A sum of squares for a cluster–Ising model on a graph of six sites and ten bonds

Each site has a spin ½ with Pauli matrices X, Y, Z, and a string is a product of these. Enclose the lowest eigenvalue E₀ of
  (a) H = −X₁Z₂Z₃Z₄ − Z₁X₂Z₄Z₅Z₆ − Z₁X₃Z₄Z₅Z₆ − Z₁Z₂Z₃X₄Z₆ − Z₂Z₃X₅ − Z₂Z₃Z₄X₆ + X₁X₂ + X₁X₃ + X₁X₄ + X₂X₄ + X₂X₅ + X₂X₆ + X₃X₄ + X₃X₅ + X₃X₆ + X₄X₆
  (b) H = −3X₁Z₂Z₃Z₄ − 4Z₁X₂Z₄Z₅Z₆ − 4Z₁X₃Z₄Z₅Z₆ − 4Z₁Z₂Z₃X₄Z₆ − 4Z₂Z₃X₅ − 3Z₂Z₃Z₄X₆ − 2X₁X₂ − 2X₁X₃ + X₁X₄ + X₂X₄ + X₂X₅ − 2X₂X₆ + X₃X₄ + X₃X₅ − 2X₃X₆ + X₄X₆

Bounds are rounded outwards (lower ones down, upper ones up). Unless stated otherwise, percentages come from the rounded numbers as printed.

(a) Giving each term its own lowest eigenvalue, E₀ ≥ −16. The aim is to write the energy as a constant plus squares A†A, whose means cannot be negative. H is unchanged by the site permutations (1 6) and (2 3). Average the ground state over the group that these generate, and write ≃ between operators that then have equal means. Then H ≃ −2X₁Z₂Z₃Z₄ − 2Z₁X₂Z₄Z₅Z₆ − Z₁Z₂Z₃X₄Z₆ − Z₂Z₃X₅ + 4X₁X₂ + 2X₁X₄ + 2X₂X₄ + 2X₂X₅. In A†A, two strings with real coefficients leave a cross term only if they commute, and a relative factor i reverses that. Take
  A₁ = 6 − 4X₁Z₂Z₃Z₄ + 2X₂X₅ + 3X₂X₆ + 2X₄X₆
    A₁² = 69 − 48X₁Z₂Z₃Z₄ + 24X₂X₅ + 36X₂X₆ + 24X₄X₆ + 12X₅X₆ + 8X₂X₄X₅X₆ + 12X₂X₄ ≃ 69 − 48X₁Z₂Z₃Z₄ + 24X₂X₅ + 36X₁X₂ + 24X₁X₄ + 12X₁X₅ + 8X₁X₂X₄X₅ + 12X₂X₄
  A₂ = 4 − 2Z₁X₃Z₄Z₅Z₆ − Z₂Z₃X₅ + X₂X₄ + X₂X₅ + 2X₂X₆
    A₂² = 27 − 16Z₁X₃Z₄Z₅Z₆ − 8Z₂Z₃X₅ + 8X₂X₄ + 8X₂X₅ + 16X₂X₆ + 4Z₁Z₂Y₃Z₄Y₅Z₆ + 2X₄X₅ + 4X₄X₆ + 4X₅X₆ ≃ 27 − 16Z₁X₂Z₄Z₅Z₆ − 8Z₂Z₃X₅ + 8X₂X₄ + 8X₂X₅ + 16X₁X₂ + 4Z₁Y₂Z₃Z₄Y₅Z₆ + 2X₄X₅ + 4X₁X₄ + 4X₁X₅
  A₃ = 3 − 2Z₁Z₂Z₃X₄Z₆ + X₃X₄ + X₄X₆ − 2X₅X₆
    A₃² = 19 − 12Z₁Z₂Z₃X₄Z₆ + 6X₃X₄ + 6X₄X₆ − 12X₅X₆ + 2X₃X₆ − 4X₃X₄X₅X₆ − 4X₄X₅ ≃ 19 − 12Z₁Z₂Z₃X₄Z₆ + 6X₂X₄ + 6X₁X₄ − 12X₁X₅ + 2X₁X₂ − 4X₁X₂X₄X₅ − 4X₄X₅
Let W = A₁² + 3A₂² + 2A₃², and compare it with the energy term by term:
operator | coefficient in W | in 24H
X₁Z₂Z₃Z₄ | −48 | −48
Z₁X₂Z₄Z₅Z₆ | 3·(−16) = −48 | −48
Z₁Z₂Z₃X₄Z₆ | 2·(−12) = −24 | −24
Z₂Z₃X₅ | 3·(−8) = −24 | −24
X₁X₂ | 36 + 3·16 + 2·2 = 88 | 96
X₁X₄ | 24 + 3·4 + 2·6 = 48 | 48
X₂X₄ | 12 + 3·8 + 2·6 = 48 | 48
X₂X₅ | 24 + 3·8 = 48 | 48
X₁X₅ | 12 + 3·4 + 2·(−12) = 0 | 0
X₁X₂X₄X₅ | 8 + 2·(−4) = 0 | 0
Z₁Y₂Z₃Z₄Y₅Z₆ | 3·4 = 12 | 0
X₄X₅ | 3·2 + 2·(−4) = −2 | 0
1 | 69 + 3·27 + 2·19 = 188 | 0
So 24H ≃ W − 188 + 8X₁X₂ − 12Z₁Y₂Z₃Z₄Y₅Z₆ + 2X₄X₅. As ⟨W⟩ ≥ 0 and no string's mean exceeds 1 in size, E₀ ≥ (−188 − 8 − 12 − 2)/24 = −35/4 = −8.75.

For an upper bound, start from the state with X₁Z₂Z₃Z₄ = Z₂Z₃X₅ = Z₂Z₃Z₄X₆ = Z₁Z₂Z₃X₄Z₆ = Z₁X₂Z₄Z₅Z₆ = Z₁X₃Z₄Z₅Z₆ = 1. With c = cos θ and s = sin θ, U = exp(iθG/2) has U†PU = cP + i·sPG if P anticommutes with G. Apply U in turn for
  G = Z₂Y₃Z₄, c₁ = 4/5, s₁ = 3/5
  G = Z₁Z₂Y₃X₄X₅Z₆, c₂ = 12/13, s₂ = 5/13
  G = Z₂Z₃Y₄, c₃ = 24/25, s₃ = 7/25
Only products of the fixed strings have nonzero means in the starting state, so ⟨X₁Z₂Z₃Z₄⟩ = ⟨Z₂Z₃Z₄X₆⟩ = c₁c₂c₃ = 1152/1625, ⟨Z₁X₂Z₄Z₅Z₆⟩ = ⟨Z₁X₃Z₄Z₅Z₆⟩ = ⟨Z₂Z₃X₅⟩ = c₁c₂ = 48/65, ⟨Z₁Z₂Z₃X₄Z₆⟩ = c₂c₃ = 288/325, ⟨X₁X₂⟩ = ⟨X₁X₃⟩ = ⟨X₂X₆⟩ = ⟨X₃X₆⟩ = −s₁c₃ = −72/125, ⟨X₁X₄⟩ = ⟨X₄X₆⟩ = −c₁c₂s₃ = −336/1625, ⟨X₂X₄⟩ = ⟨X₃X₄⟩ = 0, ⟨X₂X₅⟩ = ⟨X₃X₅⟩ = −s₂c₃ = −24/65. This gives ⟨H⟩ = −1152/1625 − 48/65 − 48/65 − 288/325 − 48/65 − 1152/1625 − 72/125 − 72/125 − 336/1625 − 24/65 − 72/125 − 24/65 − 72/125 − 336/1625 = −2592/325 ≤ −7.9753.

Hence −8.75 ≤ E₀ ≤ −7.9753, a gap of 9.7% of the trial energy's depth below the spectrum's mean (at 0). Numerically (uncertified) E₀ ≈ −8.3249, so the lower bound has 55% of the slack. Of the unrounded lower bound's slack in the ground state, in shares rounded to add up, the squares in turn hold 28%, 19%, 9%, and the leftover terms 44%.

(b) Term by term, E₀ ≥ −36. Average as before. Then H ≃ −6X₁Z₂Z₃Z₄ − 8Z₁X₂Z₄Z₅Z₆ − 4Z₁Z₂Z₃X₄Z₆ − 4Z₂Z₃X₅ − 8X₁X₂ + 2X₁X₄ + 2X₂X₄ + 2X₂X₅. Take
  A₁ = 10 − 6Z₁X₃Z₄Z₅Z₆ − 3Z₂Z₃X₅ − 4X₁X₂ + X₂X₄ + X₂X₅ + iZ₂Z₃Y₄
    A₁†A₁ = 164 − 120Z₁X₃Z₄Z₅Z₆ − 60Z₂Z₃X₅ − 80X₁X₂ + 20X₂X₄ + 20X₂X₅ + 36Z₁Z₂Y₃Z₄Y₅Z₆ − 8X₁X₄ − 8X₁X₅ − 8X₁Y₂Z₃Y₄ + 2X₄X₅ + 2Y₂Z₃Y₄X₅ ≃ 164 − 120Z₁X₂Z₄Z₅Z₆ − 60Z₂Z₃X₅ − 80X₁X₂ + 20X₂X₄ + 20X₂X₅ + 36Z₁Y₂Z₃Z₄Y₅Z₆ − 8X₁X₄ − 8X₁X₅ − 8X₁Y₂Z₃Y₄ + 2X₄X₅ + 2Y₂Z₃Y₄X₅
  A₂ = 6 − 6Z₁Z₂Z₃X₄Z₆ + 2X₁X₄ + X₃X₄ + X₅X₆
    A₂² = 78 − 72Z₁Z₂Z₃X₄Z₆ + 24X₁X₄ + 12X₃X₄ + 12X₅X₆ + 4X₁X₃ + 4X₁X₄X₅X₆ + 2X₃X₄X₅X₆ ≃ 78 − 72Z₁Z₂Z₃X₄Z₆ + 24X₁X₄ + 12X₂X₄ + 12X₁X₅ + 4X₁X₂ + 4X₁X₄X₅X₆ + 2X₁X₂X₄X₅
  A₃ = 10 − 4X₁Z₂Z₃Z₄ − 5Z₂Z₃Z₄X₆ − 4X₁X₃ + X₃X₅ − 2iZ₂Z₃Y₄
    A₃†A₃ = 162 − 80X₁Z₂Z₃Z₄ − 100Z₂Z₃Z₄X₆ − 80X₁X₃ + 20X₃X₅ + 40X₁X₆ + 16X₁X₄ + 20X₄X₆ − 8X₁X₅ + 16X₁Z₂Y₃Y₄ − 4Z₂Y₃Y₄X₅ ≃ 162 − 180X₁Z₂Z₃Z₄ − 80X₁X₂ + 20X₂X₅ + 40X₁X₆ + 36X₁X₄ − 8X₁X₅ + 16X₁Y₂Z₃Y₄ − 4Y₂Z₃Y₄X₅
Let W = 6A₁†A₁ + 5A₂² + 3A₃†A₃:
operator | in W | in 90H
X₁Z₂Z₃Z₄ | 3·(−180) = −540 | −540
Z₁X₂Z₄Z₅Z₆ | 6·(−120) = −720 | −720
Z₁Z₂Z₃X₄Z₆ | 5·(−72) = −360 | −360
Z₂Z₃X₅ | 6·(−60) = −360 | −360
X₁X₂ | 6·(−80) + 5·4 + 3·(−80) = −700 | −720
X₁X₄ | 6·(−8) + 5·24 + 3·36 = 180 | 180
X₂X₄ | 6·20 + 5·12 = 180 | 180
X₂X₅ | 6·20 + 3·20 = 180 | 180
Z₁Y₂Z₃Z₄Y₅Z₆ | 6·36 = 216 | 0
X₁X₅ | 6·(−8) + 5·12 + 3·(−8) = −12 | 0
X₁Y₂Z₃Y₄ | 6·(−8) + 3·16 = 0 | 0
X₄X₅ | 6·2 = 12 | 0
Y₂Z₃Y₄X₅ | 6·2 + 3·(−4) = 0 | 0
X₁X₄X₅X₆ | 5·4 = 20 | 0
X₁X₂X₄X₅ | 5·2 = 10 | 0
X₁X₆ | 3·40 = 120 | 0
1 | 6·164 + 5·78 + 3·162 = 1860 | 0
So 90H ≃ W − 1860 − 20X₁X₂ − 216Z₁Y₂Z₃Z₄Y₅Z₆ + 12X₁X₅ − 12X₄X₅ − 20X₁X₄X₅X₆ − 10X₁X₂X₄X₅ − 120X₁X₆. Thus E₀ ≥ (−1860 − 20 − 216 − 12 − 12 − 20 − 10 − 120)/90 = −227/9 ≥ −25.2223.

For an upper bound, start from the state with X₁Z₂Z₃Z₄ = Z₂Z₃X₅ = Z₂Z₃Z₄X₆ = Z₁Z₂Z₃X₄Z₆ = Z₁X₂Z₄Z₅Z₆ = Z₁X₃Z₄Z₅Z₆ = 1. Apply U in turn for
  G = Y₂Z₃Z₄, c₁ = 12/13, s₁ = −5/13
  G = Z₁Y₂Z₃Z₆, c₂ = 40/41, s₂ = 9/41
  G = Z₂Z₃Y₄, c₃ = 40/41, s₃ = 9/41
Then ⟨X₁Z₂Z₃Z₄⟩ = ⟨Z₂Z₃Z₄X₆⟩ = c₁c₃ + s₁s₂s₃ = 19275/21853, ⟨Z₁X₂Z₄Z₅Z₆⟩ = ⟨Z₁X₃Z₄Z₅Z₆⟩ = ⟨Z₂Z₃X₅⟩ = c₁c₂ = 480/533, ⟨Z₁Z₂Z₃X₄Z₆⟩ = c₂c₃ = 1600/1681, ⟨X₁X₂⟩ = ⟨X₁X₃⟩ = ⟨X₂X₆⟩ = ⟨X₃X₆⟩ = −s₁c₃ + c₁s₂s₃ = 9172/21853, ⟨X₁X₄⟩ = ⟨X₄X₆⟩ = s₁s₂c₃ − c₁s₃ = −6228/21853, ⟨X₂X₄⟩ = ⟨X₃X₄⟩ = −s₂ = −9/41, ⟨X₂X₅⟩ = ⟨X₃X₅⟩ = 0. This gives ⟨H⟩ = −3·(19275/21853) − 4·(480/533) − 4·(480/533) − 4·(1600/1681) − 4·(480/533) − 3·(19275/21853) − 2·(9172/21853) − 2·(9172/21853) − 6228/21853 − 9/41 − 2·(9172/21853) − 9/41 − 2·(9172/21853) − 6228/21853 ≤ −24.2729.

Hence −25.2223 ≤ E₀ ≤ −24.2729, a gap of 3.9% of the trial energy's depth below the spectrum's mean (at 0). Numerically E₀ ≈ −24.4823, so the lower bound has 78% of the slack. The squares hold 6%, 9%, 4%, and the leftover terms 81%.